Stability against breakup of charges (−2, −1, +3, +2, −2) of masses (5, 1.5, 1, 1, 1)

Five point charges move in continuous three-dimensional space, with H = Σ pᵢ²/2mᵢ + Σᵢ<ⱼ qᵢqⱼ/rᵢⱼ and ħ = 1. Particles 1 to 5 have charges −2, −1, +3, +2, −2 and masses 5, 1.5, 1, 1, 1. E is the bottom of the spectrum, at zero total momentum. Labels such as 13 name groups of particles. Is there a bound state, and by how much?

All bounds are rounded outwards (lower ones down, upper ones up), with T rounded up. Percentages come from the printed numbers and, except the first trial function's, are rounded down.

By the HVZ theorem the continuum starts at the lowest breakup into two fragments. A trial energy proves binding only against lower bounds on those. A fragment with no attraction counts as 0, and a pair with attraction −g/r and ν = 1/mᵢ + 1/mⱼ has −g²/(2ν). Triples are bounded below by a verified local energy (Barta) or by their pairs, and quadruples by a splitting into triples. Upper bounds come from Gaussians or from their own breakups. Rounded outwards:
13: g = 6, ν = 1.2, energy −15
14: g = 4, ν = 1.2, energy [−6.6667, −6.6666]
23: g = 3, ν = 5/3, energy −2.7
24: g = 2, ν = 5/3, energy −1.2
35: g = 6, ν = 2, energy −9
45: g = 4, ν = 2, energy −4
123: [−15.6053, −15.5737], at least 3.8% below its pair 13
124: [−6.6780, −6.6666], not shown to be below its pair 14
134: [−15.0207, −15.0000], not shown to be below its pair 13
135: [−16.9664, −16.9227], at least 12% below its pair 13
145: [−6.6817, −6.6666], not shown to be below its pair 14
234: [−2.7042, −2.7000], not shown to be below its pair 23
235: [−9.5592, −9.5412], at least 6.0% below its pair 35
245: [−4.0182, −4.0000], not shown to be below its pair 45
345: [−9.0166, −9.0000], not shown to be below its pair 35
1234: [−16.4817, −16.2000]
1235: [−17.1196, −16.9227]
1245: [−6.6900, −6.6666]
1345: [−20.8873, −19.1930]
2345: [−10.3332, −10.2000]

The breakups are:
fragments | their charges | energy
123 + 45 | 0, 0 | [−19.6053, −19.5737]
1345 + 2 | +1, −1 | [−20.8873, −19.1930]
245 + 13 | −1, +1 | [−19.0182, −19.0000]
135 + 24 | −1, +1 | [−18.1664, −18.1227]
1235 + 4 | −2, +2 | [−17.1196, −16.9227]
235 + 14 | 0, 0 | [−16.2259, −16.2078]
1234 + 5 | +2, −2 | [−16.4817, −16.2000]
124 + 35 | −1, +1 | [−15.6780, −15.6666]
134 + 25 | +3, −3 | [−15.0207, −15.0000]
2345 + 1 | +2, −2 | [−10.3332, −10.2000]
145 + 23 | −2, +2 | [−9.3817, −9.3666]
345 + 12 | +3, −3 | [−9.0166, −9.0000]
1245 + 3 | −3, +3 | [−6.6900, −6.6666]
234 + 15 | +4, −4 | [−2.7042, −2.7000]
125 + 34 | −5, +5 | 0
The threshold is in [−20.8873, −19.5737]. If the lowest breakup has oppositely charged fragments, their 1/r tail binds them. So it's enough to get below the breakups whose fragments aren't oppositely charged, which lie at or above −19.6053 (123 + 45).

A first trial function is exp(−Σ aᵢⱼrᵢⱼ²), with a₁₃ = 7.1, a₁₄ = 0.021, a₂₃ = 0.11, a₂₄ = 0.0067, a₃₅ = 0.017, a₄₅ = 1.1 and the rest zero. Its kinetic energy is (3/2)Σaν ≈ (3/2)(7.1 × 1.2 + 0.021 × 1.2 + 0.11 × 5/3 + 0.0067 × 5/3 + 0.017 × 2 + 1.1 × 2) ≈ 16.46. Each ⟨1/r⟩ is √(8/(πΩ)), where Ω is the pair's resistance in a network of conductances aᵢⱼ: Ω₁₂ = 8.777, Ω₁₃ = 0.1406, Ω₁₄ = 22.74, Ω₁₅ = 22.95, Ω₂₃ = 8.644, Ω₂₄ = 28.76, Ω₂₅ = 29.01, Ω₃₄ = 22.73, Ω₃₅ = 22.94, Ω₄₅ = 0.9005. The potential energy is 2 × 0.5386 − 6 × 4.256 − 4 × 0.3346 + 4 × 0.3331 − 3 × 0.5428 − 2 × 0.2976 + 2 × 0.2963 + 6 × 0.3347 − 6 × 0.3332 − 4 × 1.682 ≈ −32.81. The total, about −16.35, is 22% short of −20.8873.

Sums of such Gaussians, with every aᵢⱼ locally optimized as a random search adds terms, under a growing cap on their widths, give in ball arithmetic the upper bounds U. Margins are relative, and rounded down.
Gaussians | U | margin below −20.8873 | below −19.5737 (no proof) | seconds
1 | −16.59 | −20.6% | −15.3% | 0.08
4 | −19.18 | −8.18% | −2.02% | 0.4
12 | −19.49 | −6.69% | −0.428% | 1.0
35 | −19.5667 | −6.33% | −0.0358% | 1.8
100 | −19.5734 | −6.30% | −0.00154% | 4.1
300 | −19.8117 | −5.15% | 1.21% | 23

U first passes −19.6053 with 300 Gaussians, so the system is bound. But U doesn't get below −20.8873, so no least binding energy is proved. A separate splitting of H into triples gives E ≥ −23.417, so the binding energy is at most 3.85.

In the last trial state (⟨1/r⟩ is rounded so as to raise the energy, and ⟨r⟩ is uncertified):
pairs | qᵢqⱼ | ⟨1/r⟩ | ⟨r⟩ | ⟨r⟩ of the pair alone
12 | +2 | 1.0246 | 1.34 | –
13 | −6 | 4.7488 | 0.323 | 0.300
14 | −4 | 1.3159 | 1.15 | 0.450
15 | +4 | 1.3990 | 1.04 | –
23 | −3 | 1.0510 | 1.36 | 0.833
24 | −2 | 0.94251 | 1.55 | 1.25
25 | +2 | 0.81128 | 1.62 | –
34 | +6 | 1.1267 | 1.20 | –
35 | −6 | 1.5969 | 1.03 | 0.500
45 | −4 | 1.8184 | 0.827 | 0.750
Its potential energy is thus V ≤ −39.621, and its kinetic energy is found to be T ≤ 12.396/m₁ + 0.69146/m₂ + 12.115/m₃ + 2.1429/m₄ + 2.6144/m₅. For other masses the same state, best dilated, gives E ≤ −V²/(4T). That proves binding if it's below each breakup whose fragments don't have opposite charges, since a 1/r tail binds any that do. For a fragment of three or more, lighter particles keep the lower bound, and ones f times as heavy at worst multiply it by f. For example:
change | T | E ≤ | those breakups ≥ | verdict
m₁ × 0.8 | 20.433 | −19.206 | −19.606 (123 + 45) | undecided
m₁ × 1.25 | 19.317 | −20.316 | −23.507 (123 + 45) | undecided
m₂ × 0.8 | 19.928 | −19.693 | −19.606 (123 + 45) | bound
m₂ × 1.25 | 19.721 | −19.900 | −23.507 (123 + 45) | undecided
m₃ × 0.8 | 22.842 | −17.181 | −19.606 (123 + 45) | undecided
m₃ × 1.25 | 17.390 | −22.567 | −23.507 (123 + 45) | undecided
m₄ × 0.8 | 20.349 | −19.286 | −19.161 (123 + 45) | bound
m₄ × 1.25 | 19.384 | −20.246 | −20.050 (123 + 45) | bound
m₅ × 0.8 | 20.467 | −19.175 | −19.161 (123 + 45) | bound
m₅ × 1.25 | 19.290 | −20.345 | −20.050 (123 + 45) | bound